Pairing of 20 active spin-½ atoms in shells of a 2:1 prolate trap: quasi-spin bounds

The model keeps seven levels at ε = 0, 1, 2, 3, 4, 5, 6 (in model units), with room for Ω = 1, 1, 3, 3, 6, 6, 10 time-reversed pairs. All 20 spin-½ atoms are paired (seniority 0). With p_j pairs in level j, and S₊ = Σ S_j₊ creating a pair in any state,
H = 2 p₂ + 4 p₃ + 6 p₄ + 8 p₅ + 10 p₆ + 12 p₇ − G S₊S₋, G = 0.3.
Bound the lowest energy E in this sector.

Bounds are rounded outwards (lower ones down, upper ones up), and the terms that go into them to the safe side. Gaps come from the printed numbers, unless stated otherwise.

The levels are quasi-spins 1/2, 1/2, 3/2, 3/2, 3, 3, 5, with S_j₊S_j₋ = p_j(Ω_j − p_j + 1). The Fermi sea p = (1, 1, 3, 3, 2, 0, 0) gives E ≤ 48 − 0.3·(1·1 + 1·1 + 3·1 + 3·1 + 2·5) = 42.6. The total quasi-spin is ≤ 15, so its Casimir gives S₊S₋ ≤ 10·21 = 210 and E ≥ 48 − 0.3·210 = −15. The state φ that attains 210 fills each level to 1/3, and has energy (1/3)·260 − 63 ≤ 23.67.

Cauchy–Schwarz. With weights w = 0.06, 0.06, 0.13, 0.11, 0.2, 0.17, 0.27 of sum 1, S₊S₋ ≤ Σ S_j₊S_j₋/w_j, so H ≥ Σ f_j(p_j) with convex f_j:
f₁ = −(0.3/0.06) p(2 − p), increments −5.00
f₂ = 2 p − (0.3/0.06) p(2 − p), increments −3.00
f₃ = 4 p − (0.3/0.13) p(4 − p), increments −2.92, 1.69, 6.31
f₄ = 6 p − (0.3/0.11) p(4 − p), increments −2.18, 3.27, 8.73
f₅ = 8 p − (0.3/0.2) p(7 − p), increments −1.00, 2.00, 5.00, 8.00, 11.00, 14.00
f₆ = 10 p − (0.3/0.17) p(7 − p), increments −0.59, 2.94, 6.47, 10.00, 13.53, 17.06
f₇ = 12 p − (0.3/0.27) p(11 − p), increments 0.89, 3.11, 5.33, 7.56, …, 20.89
The 10 smallest increments end at 2.94 (next: 3.11) and give p = (1, 1, 2, 1, 2, 2, 1), so E ≥ −5 − 3 − 1.231 − 2.182 + 1 + 2.352 + 0.888 ≥ −7.18.

Pair vibrations (RPA). Close the lowest four levels, with eight pairs and energy 32. Let b = S_j₋/√Ω_j above and S_j₊/√Ω_j below. Then b†b is at most the number of excitations and [b, b†] ≤ 1, so Bogoliubov's sum of squares for true bosons, if stable, still bounds H from below. Give the bosons the coupling 0.07, and bound the other 0.23 of G by the Casimir. The modes solve
1/z + 1/(z − 2) + 3/(z − 4) + 3/(z − 6) + 6/(8 − z) + 6/(10 − z) + 10/(12 − z) = 1/0.07.
At z = 6.983 the left side is at most 0.1433 + 0.2007 + 1.0057 + 3.0519 + 5.8998 + 1.9888 + 1.9933 < 1/0.07, so this chemical potential is stable, and the roots below that are ≤ 0.073, 2.075, 4.264 and 6.632. Their shifts from the closed levels give the zero-point energy, and the two extra pairs count at the chemical potential, so E ≥ 32 + 2·6.983 − (0.073 − 0) − (2.075 − 2) − (4.264 − 4) − (6.632 − 6) − 0.23·210 ≥ −3.38.

Two-level pieces. Write H as a sum of six pieces, each with one step of the spectrum and a share of G, so that E is at least the sum of their minima. With q pairs above level k, a piece is tridiagonal in q, for two quasi-spins that Perron–Frobenius makes maximal.
k | piece | quasi-spins | q | lowest ≥
1 | 2 q − 0.003 S₊S₋ | 1/2, 29/2 | 9 to 10 | 17.429
2 | 2 q − 0.003 S₊S₋ | 1, 14 | 8 to 10 | 15.488
3 | 2 q − 0.069 S₊S₋ | 5/2, 25/2 | 5 to 10 | 0.092
4 | 2 q − 0.075 S₊S₋ | 4, 11 | 2 to 10 | −3.744
5 | 2 q − 0.084 S₊S₋ | 7, 8 | 0 to 10 | −9.696
6 | 2 q − 0.066 S₊S₋ | 10, 5 | 0 to 10 | −9.785
Piece 1 has diagonal (17.43, 19.4) and off-diagonal −0.003·(√200). Shifted by −17.429, its pivots are 0.00100, 0.17 > 0.
Piece 2 has diagonal (15.49, 17.454, 19.43) and off-diagonal −0.003·(√360, √380). Shifted by −15.488, its pivots are 0.00200, 0.346, 3.9 > 0.
Piece 3 has diagonal (2.41, 3.168, 4.202, 5.512, 7.098, 8.96) and off-diagonal −0.069·(√600, √1064, 36, √1224, √800). Shifted by −0.092, its pivots are 2.32, 1.84, 1.36, 0.891, 0.465, 0.67 > 0.
Summing all six, E ≥ 9.78.

Barta. No off-diagonal element of H is positive, so E is at least the least local energy Hψ/ψ of any ψ > 0. With the amplitude Π x_j^p_j on each placement of the 10 pairs, Hψ/ψ = Σ 2ε_j p_j − G[10 + (Σ p_j/x_j)(Σ (Ω_j − p_j) x_j)]. For x = 1, 0.928, 0.823, 0.642, 0.478, 0.385, 0.329, the five lowest of the 1,748 fillings p and the highest are
(0, 0, 0, 0, 0, 6, 4): 108 − 0.3·(10 + 27.743·11.165) ≥ 12.07
(1, 0, 0, 0, 0, 6, 3): 96 − 0.3·(10 + 25.703·10.494) ≥ 12.08
(1, 0, 0, 0, 3, 6, 0): 84 − 0.3·(10 + 22.861·10.047) ≥ 12.09
(1, 1, 0, 0, 2, 6, 0): 78 − 0.3·(10 + 21.847·9.597) ≥ 12.10
(0, 0, 0, 0, 0, 5, 5): 110 − 0.3·(10 + 28.185·11.221) ≥ 12.12
(0, 0, 3, 3, 0, 0, 4): 78 − 0.3·(10 + 20.477·9.08) ≥ 19.22
So E ≥ 12.07.

The projected BCS state (S₁₊ + 0.81 S₂₊ + 0.64 S₃₊ + 0.5 S₄₊ + 0.39 S₅₊ + 0.31 S₆₊ + 0.25 S₇₊)¹⁰|0⟩/10! has a squared norm of about 0.447, the t¹⁰ coefficient of (1 + t) (1 + 0.6561 t) (1 + 0.4096 t)³ (1 + 0.25 t)³ (1 + 0.1521 t)⁶ (1 + 0.0961 t)⁶ (1 + 0.0625 t)¹⁰. It has ⟨p⟩ ≈ 0.789, 0.708, 1.79, 1.41, 2.07, 1.48, 1.74 and, from unrounded values, Σ 2ε_j⟨p_j⟩ ≤ 69.369 and ⟨S₊S₋⟩ ≥ 181.6315, so E ≤ 69.369 − 0.3·181.6315 ≤ 14.880. Barta's least and greatest local energies Hψ/ψ for a converged ψ > 0 (1,748 components, 70 ms) give 14.869 ≤ E ≤ 14.870, with ⟨p⟩ ≈ 0.791, 0.710, 1.80, 1.41, 2.06, 1.47, 1.75. That upper bound is a gain of 27.73 on the sea, of which this projected state misses 0.036%.

The column G = 0.3 gives the gap from each lower bound above to 14.870, as a share of that gain. The other two use their own gains, and retuned, unrounded bounds.
method | G = 0.075 | G = 0.3 | G = 1.2 | time
Casimir | 1288% | 108% | 19% | <1 ms
Cauchy–Schwarz | 433% | 80% | 36% | 0.1 s
bosons | 167% | 66% | 13% | 0.3 s
two-level pieces | 274% | 18% | 0.89% | 0.2 s
Barta | 169% | 10% | 0.40% | 70 ms